A sum of squares for two coupled anharmonic coordinates

(a) A particle in two dimensions has H = −∇² + V with V = x²y²/2 + y⁴/2 + x² (ħ²/2m = 1). E₀ is its lowest energy. Enclose E₀ between a sum of squares and a Gaussian.
(b) As in (a), with V = x²y²/2 + 2y⁴ + x².
(c) As in (a), with V = x²y²/2 + 9y⁴ + x².

Bounds are rounded outwards (lower ones down, upper ones up). Gaps and percentages come from the rounded numbers as printed.

(a) For any real vector field W, H = ΣAᵢ†Aᵢ + U with Aᵢ = ∂ᵢ + Wᵢ and U = V + div W − |W|². So E₀ ≥ min U.

W = (x, y) has div W = 2 and |W|² = x² + y², so
  U = x²y²/2 + y⁴/2 − y² + 2
    = (1/2)(y² − 1)² + x²y²/2 + 3/2
and E₀ ≥ 3/2 = 1.5.

W = (x, 2y/3) has div W = 5/3 and |W|² = x² + 4y²/9, so
  U = x²y²/2 + y⁴/2 − 4y²/9 + 5/3
    = (1/2)(y² − 4/9)² + x²y²/2 + 127/81
and E₀ ≥ 127/81 > 1.56.

Upper bound. Let ψ² be Gaussian with variances (α, β) and mean 0, so that its kinetic energy is 1/(4α) + 1/(4β). Here ⟨V⟩ = αβ/2 + 3β²/2 + α. With α = 2/5 and β = 2/5, E₀ ≤ (5/8 + 5/8) + (2/25 + 6/25 + 2/5) = 197/100 = 1.97.

So 1.56 ≤ E₀ ≤ 1.97, a gap of 21% of the zero-point energy. Numerically (uncertified) E₀ ≈ 1.943. On the same scale the lower bounds 1.50 and 1.56 miss it by 23% and 20%, and the upper by 1.4%.

(b) W = (x, y) has div W = 2 and |W|² = x² + y², so
  U = x²y²/2 + 2y⁴ − y² + 2
    = 2(y² − 1/4)² + x²y²/2 + 15/8
and E₀ ≥ 15/8 > 1.87.

Upper bound. Here ⟨V⟩ = αβ/2 + 6β² + α. With α = 1/2 and β = 1/4, E₀ ≤ (1/2 + 1) + (1/16 + 3/8 + 1/2) = 39/16 < 2.44.

So 1.87 ≤ E₀ ≤ 2.44, a gap of 24% of the zero-point energy. Numerically (uncertified) E₀ ≈ 2.403. On the same scale the lower bound misses it by 22%, and the upper by 1.5%.

(c) W = (x, y) has div W = 2 and |W|² = x² + y², so
  U = x²y²/2 + 9y⁴ − y² + 2
    = 9(y² − 1/18)² + x²y²/2 + 71/36
and E₀ ≥ 71/36 > 1.972.

W = (x, 2y) has div W = 3 and |W|² = x² + 4y², so
  U = x²y²/2 + 9y⁴ − 4y² + 3
    = 9(y² − 2/9)² + x²y²/2 + 23/9
and E₀ ≥ 23/9 > 2.555.

Upper bound. Here ⟨V⟩ = αβ/2 + 27β² + α. With α = 1/2 and β = 1/6, E₀ ≤ (1/2 + 3/2) + (1/24 + 3/4 + 1/2) = 79/24 < 3.292.

So 2.555 ≤ E₀ ≤ 3.292, a gap of 23% of the zero-point energy. Numerically (uncertified) E₀ ≈ 3.2477. On the same scale the lower bounds 1.972 and 2.555 miss it by 39% and 21%, and the upper by 1.4%.